Two proposed lower bounds for three attracting masses, 1, 1 and 1

In the 3D continuum (ħ = 1), three particles with masses 1, 1 and 1 have
H = p₁²/2 + p₂²/2 + p₃²/2 − 1/r₁₂ − 2/r₁₃ − 5/r₂₃.
E is the bottom of the spectrum at zero total momentum, with no exchange symmetry imposed.
Test these claims.
(a) With reduced masses 1/2, 1/2 and 1/2, no pair can lie below its own ground state, so E ≥ −1/4 − 1 − 25/4.
(b) Give the pairs 2/3, 2/3 and 2/3 of their own relative kinetic energy, which divides their ground states by those numbers: E ≥ −(1/4)/(2/3) − 1/(2/3) − (25/4)/(2/3).

Final and intermediate bounds are rounded outwards (lower ones down, upper ones up), with their coefficients rounded in the safe direction. Gaps come from the printed bounds.

1. A trial state. Any state's mean energy bounds E from above. Put r₁₂ = x + y, r₁₃ = x + z, r₂₃ = y + z, with volume r₁₂r₁₃r₂₃ dx dy dz. For the weight exp(−αx − βy − γz), let Π = αβγ. In units of 1/Π³, the overlap (the integral of 1) is 2(α + β + γ)(αβ + αγ + βγ) − 4Π, and the integral of 1/r₁₂ is 2α²β² + (α + β + γ)Π. By parts, ψ = e^(−F) has ⟨p²⟩ = ⟨∇²F⟩/2. Take ψ = exp(−r₁₂ − 3r₁₃/2 − 7r₂₃/2).
ψ² has (α, β, γ) = (5, 9, 10), Π = 450 and overlap 2·24·185 − 4·450 = 7080. 1/r₁₂ gives 2·45² + 10800 = 14850, 1/r₁₃ gives 2·50² + 10800 = 15800 and 1/r₂₃ gives 2·90² + 10800 = 27000.
Then p₁² gives 14850 + (3/2)·15800 = 38550, p₂² gives 14850 + (7/2)·27000 = 109350 and p₃² gives (3/2)·15800 + (7/2)·27000 = 118200. The kinetic energy is (1/2)·38550 + (1/2)·109350 + (1/2)·118200 = 133050 and the net attraction is 14850 + 2·15800 + 5·27000 = 181450.
Multiplying the exponents by λ gives ⟨H⟩ ≤ 18.80λ² − 25.62λ. At λ ≈ 0.6814, E ≤ −25.62²/(4·18.80) ≤ −8.72.

2. A bound that holds. Each of these momenta is conjugate to its pair's separation, and is squared using p₁ + p₂ + p₃ = 0:
k₁₂ = 0.8p₁ − p₂/5, k₁₂² = 0.8p₁² + p₂²/5 − 0.16p₃²
k₁₃ = 0.8p₁ − p₃/5, k₁₃² = 0.8p₁² − 0.16p₂² + p₃²/5
k₂₃ = 0.56p₂ − 0.44p₃, k₂₃² = −0.2464p₁² + 0.56p₂² + 0.44p₃²
The kinetic energy is at least 0.3k₁₂² + 0.621k₁₃² + 0.963k₂₃², term by term:
p₁²: 0.8·0.3 + 0.8·0.621 − 0.2464·0.963 ≤ 1/2
p₂²: 0.2·0.3 − 0.16·0.621 + 0.56·0.963 ≤ 1/2
p₃²: −0.16·0.3 + 0.2·0.621 + 0.44·0.963 ≤ 1/2
As ak² − g/r ≥ −g²/(4a), E ≥ −(1/0.3 + 4/0.621 + 25/0.963)/4 ≥ −8.94.

3. The claims.
(a) comes to −7.5, and is false: the trial state lies at least 1.22 below it. At zero total momentum the pairs' kinetic energies add up to the total only with the weights (mᵢ + mⱼ)/3, which are 2/3, 2/3 and 2/3.
(b) comes to −11.25, and is sound. At zero total momentum the pairs' kinetic energies add up to the total with the weights (mᵢ + mⱼ)/3, which are 2/3, 2/3 and 2/3.

Result: −8.94 ≤ E ≤ −8.72. Relative to the trial state's total binding, 8.72, the gaps are 2.5% (shared kinetic energy) and 29.0% (claim (b)).